Five protons and five neutrons in the 0h11/2 shell with a delta force: bounds on the lowest I = 10, T = 0 level

Five protons and five neutrons occupy one j = 11/2 orbit, a finite basis of 24 states. In MeV,
H = −2 n₀ − 2.04 n₁ − 0.49 n₂ − 0.85 n₃ − 0.26 n₄ − 0.64 n₅ − 0.16 n₆ − 0.61 n₇ − 0.11 n₈ − 0.71 n₉ − 0.06 n₁₀ − 1.32 n₁₁,
where n_J counts the pairs of angular momentum J = 0, …, 11 (isospin 1 for even J, 0 for odd). The pair energies are those of an attractive contact force whose spin-triplet strength is 2 times its singlet strength, scaled and rounded. Bound E, the lowest of the 464 levels with total spin I = 10 and isospin T = 0.

Bounds are rounded outwards (lower ones down, upper ones up), and the certificate's collected terms down. Gaps and percentages come from the printed numbers.

⟨H⟩ depends only on the mean n_J ≥ 0, so minimizing it under any conditions that every state obeys bounds E from below. There are 10·9/2 = 45 pairs, so E ≥ 45·(−2.04) = −91.8. Written as a sum over pairs, T² fixes Y = n₀ + n₂ + n₄ + n₆ + n₈ + n₁₀ at T(T + 1)/2 + 3·10·8/8 = 30. Likewise I² fixes X = 2 n₁ + 6 n₂ + 12 n₃ + 20 n₄ + 30 n₅ + 42 n₆ + 56 n₇ + 72 n₈ + 90 n₉ + 110 n₁₀ + 132 n₁₁ at I(I + 1) + 10·8·j(j + 1) = 110 + 2860 = 2970. These sum rules give −62.340, at n₀ = 21, n₁₀ = 9 and n₁₁ = 15.

The square of the rank-k multipole operator (k = 2, …, 11) can't be negative. Recoupled into pairs, it is G_k = 10 + 2 Σ R_k(J) n_J ≥ 0, with R_k(J) = −12(−1)^J{11/2 11/2 J; 11/2 11/2 k} (a 6j symbol). The isovector one (k ≥ 1) is G′_k = 30 + 2 (Σ_(J even) − 3 Σ_(J odd)) R_k(J) n_J ≥ 0. The SO(5) quasi-spin Casimir gives n₀ = [(10 − v)(20 − v)/4 + t(t + 1)]/12 at seniority v and reduced isospin t. State counting allows (v, t) = (4, 1), (6, 2), (6, 0), (8, 1) and (10, 0), with n₀ = 13/6, 5/3, 7/6, 2/3 and 0, so n₀ ≤ 13/6.

Of these 22 inequalities the minimum violates twelve. Each step imposes the violated one that raises the bound most. Only the closest runners-up are named, and bounds come from the unrounded minima.
1. Imposing n₀ ≤ 13/6 gives E ≥ −37.107, at n₀ = 13/6, n₁ = 15, n₂ ≈ 1.17 and n₁₀ ≈ 26.66. In its place, G₅ (which was −36) would give −44.895, G₉ (which was −32) would give −45.652 and G₇ (which was −33) would give −45.755.
2. G₃ = 10 − (6006 n₀ + 4998 n₁ + 3198 n₂ + 1006 n₃ − 1058 n₄ − 2450 n₅ − 2730 n₆ − 1722 n₇ + 294 n₈ + 2358 n₉ + 2574 n₁₀ − 2178 n₁₁)/3003 is −43.4 there. Imposing G₃ ≥ 0 gives E ≥ −33.279, at n₀ = 13/6, n₂ ≈ 15.98, n₆ ≈ 6.02, n₁₀ ≈ 5.83 and n₁₁ = 15. In its place, G′₁₁ (which was −52) would give −34.451, G₅ (which was −29) would give −34.616 and G′₂ (which was −49) would give −34.799.
3. G′₁ = 30 − (286 n₀ − 834 n₁ + 262 n₂ − 714 n₃ + 206 n₄ − 498 n₅ + 118 n₆ − 186 n₇ − 2 n₈ + 222 n₉ − 154 n₁₀ + 726 n₁₁)/143 is −78.5 there. Imposing G′₁ ≥ 0 gives E ≥ −33.169, at n₀ = 13/6, n₁ ≈ 5.39, n₂ ≈ 5.29, n₆ ≈ 12.06, n₁₀ ≈ 10.48 and n₁₁ ≈ 9.61. In its place, G₈ (which was −5.4) would give −33.198.
4. G′₂ = 30 + (10010 n₀ − 27510 n₁ + 7562 n₂ − 15990 n₃ + 2690 n₄ + 210 n₅ − 2590 n₆ + 13314 n₇ − 5110 n₈ + 12090 n₉ − 550 n₁₀ − 18150 n₁₁)/5005 is −29.5 there. Imposing G′₂ ≥ 0 gives E ≥ −29.583, at n₀ = 13/6, n₁ ≈ 3.32, n₂ ≈ 6.81, n₆ ≈ 9.74, n₇ ≈ 3.54, n₁₀ ≈ 11.28 and n₁₁ ≈ 8.13. In its place, G′₁₁ (which was −8.7) would give −30.796.
5. G′₄ = 30 + (6006 n₀ − 12978 n₁ + 1614 n₂ + 3174 n₃ − 2593 n₄ + 7035 n₅ − 525 n₆ − 4977 n₇ + 2373 n₈ − 999 n₉ − 2871 n₁₀ − 3267 n₁₁)/3003 is −3.6 there. Imposing G′₄ ≥ 0 gives E ≥ −29.404, at n₀ = 13/6, n₁ ≈ 3.10, n₂ ≈ 7.05, n₅ ≈ 0.714, n₆ ≈ 9.38, n₇ ≈ 2.97, n₁₀ ≈ 11.41 and n₁₁ ≈ 8.22. In its place, G₅ (which was −13) would give −29.567.
6. G₅ = 10 − (14586 n₀ + 8466 n₁ − 102 n₂ − 5950 n₃ − 5695 n₄ − 307 n₅ + 4953 n₆ + 4269 n₇ − 2445 n₈ − 5625 n₉ + 4851 n₁₀ − 1089 n₁₁)/7293 is −12.3 there. Imposing G₅ ≥ 0 gives E ≥ −28.916, at n₀ = 13/6, n₁ ≈ 2.68, n₂ ≈ 4.22, n₄ ≈ 8.57, n₅ ≈ 2.62, n₆ ≈ 2.35, n₇ ≈ 1.13, n₁₀ ≈ 12.69 and n₁₁ ≈ 8.57.
Now all 22 hold. For a certificate, subtract the conditions with rounded multipliers, collect terms, and give all 45 pairs the lowest coefficient:
H ≥ H − 1.324 (13/6 − n₀) − 0.1959 G₃ − 0.0666 G′₁ − 0.1127 G′₂ − 0.04096 G′₄ − 0.03978 G₅ − 0.8896 (Y − 30) − 0.004484 (X − 2970)
≥ 28.17221 − 1.26836 n₀ − 1.26870 n₁ − 1.26871 n₂ − 0.88641 n₃ − 1.26863 n₄ − 1.26864 n₅ − 1.26857 n₆ − 1.26870 n₇ − 1.23484 n₈ − 1.14564 n₉ − 1.26865 n₁₀ − 1.26854 n₁₁
≥ 28.17221 − 45·1.26871 ≥ −28.920. The unrounded certificate, which isn't printed, proves the stronger −28.916.
Leaving out one group at a time, the linear program falls to −32.963 without the G′_k, to −30.065 without seniority and to −29.680 without the odd-rank G_k, and can spare the even-rank G_k.

Trial states in this sector bound E from above. One of greatest G₂, with n_J ≈ 1.16, 1.00, 4.35, 1.81, 5.80, 1.83, 4.68, 1.46, 4.02, 2.19, 9.99, 6.71, gives E ≤ −23.803. The best I = 10, T = 0 vector in 15,178 determinants (2 s), with n_J ≈ 1.81, 1.12, 3.88, 1.44, 4.76, 1.68, 4.94, 1.81, 5.41, 2.62, 9.20, 6.32, gives E ≤ −24.590. The best vector's excess of 4.330 MeV over −28.920 comes from the certificate's terms (multiplier times value in the unrounded state), led by 0.1127·10.5 for G′₂ (27%), 0.04096·16.1 for G′₄ (15%), 0.3823·1.44 for n₃ (13%), 0.1959·2.58 for G₃ (12%) and 1.324·0.360 for (13/6 − n₀) (11%).

For O of the form a†a†a† (T1) or a†a†a (T2), the three-body terms of O†O + OO† ≥ 0 cancel, which leaves 61 matrix conditions on the n_J, of size ≤ 12. Step 6 violates 39, above all T2 at rank 7/2 and isospin 1/2. That one implies −n₀ − 4 n₁ + 11 n₂ + 18 n₃ + 14 n₄ + 5 n₅ + 7 n₆ − 7 n₇ + 23 n₈ + 87 n₉ − 24 n₁₀ − 20 n₁₁ ≥ 0, where step 6 has −301, and this cut alone gives −28.560. With all 61, a minimum (uncertified) has n_J ≈ 2.17, 1.92, 3.63, 1.01, 4.80, 1.48, 4.77, 1.56, 5.15, 2.41, 9.49, 6.61.
conditions | E ≥ | gap | time
sum rules | −62.340 | 717% | <1 ms
linear program | −28.916 | 82% | 4 ms
+ T1 | −28.312 | 71% | 30 ms
+ T2 | −26.381 | 34% | 90 ms
Gaps to the upper bound are shares of the 5.268 MeV of binding below −19.322, the mean energy of all T = 0 states. So −26.381 ≤ E ≤ −24.590 MeV, with the lower bound from the T2 row, whose own certificate isn't printed.

Nearby spins have these numbers of levels, two lower bounds and upper bound.
I | levels | linear program | + T1, T2 | E ≤
6 | 412 | −29.221 | −26.684 | −24.324
7 | 473 | −29.973 | −27.119 | −24.946
8 | 461 | −29.086 | −26.553 | −24.459
9 | 496 | −29.786 | −26.929 | −24.953
10 | 464 | −28.916 | −26.381 | −24.590
11 | 476 | −29.555 | −26.687 | −25.103
12 | 429 | −28.710 | −26.166 | −24.119
13 | 422 | −28.593 | −26.040 | −24.279
A further trial vector, of unrestricted spin, puts the lowest T = 0 level at or below −25.594. Run on all 35 possible spins, listed or not, the linear program leaves I ≤ 23 for it, the least bound among the rest being −25.216 at I = 24. Adding T1 and T2 leaves I ≤ 15, the least bound among the rest being −25.588 at I = 16.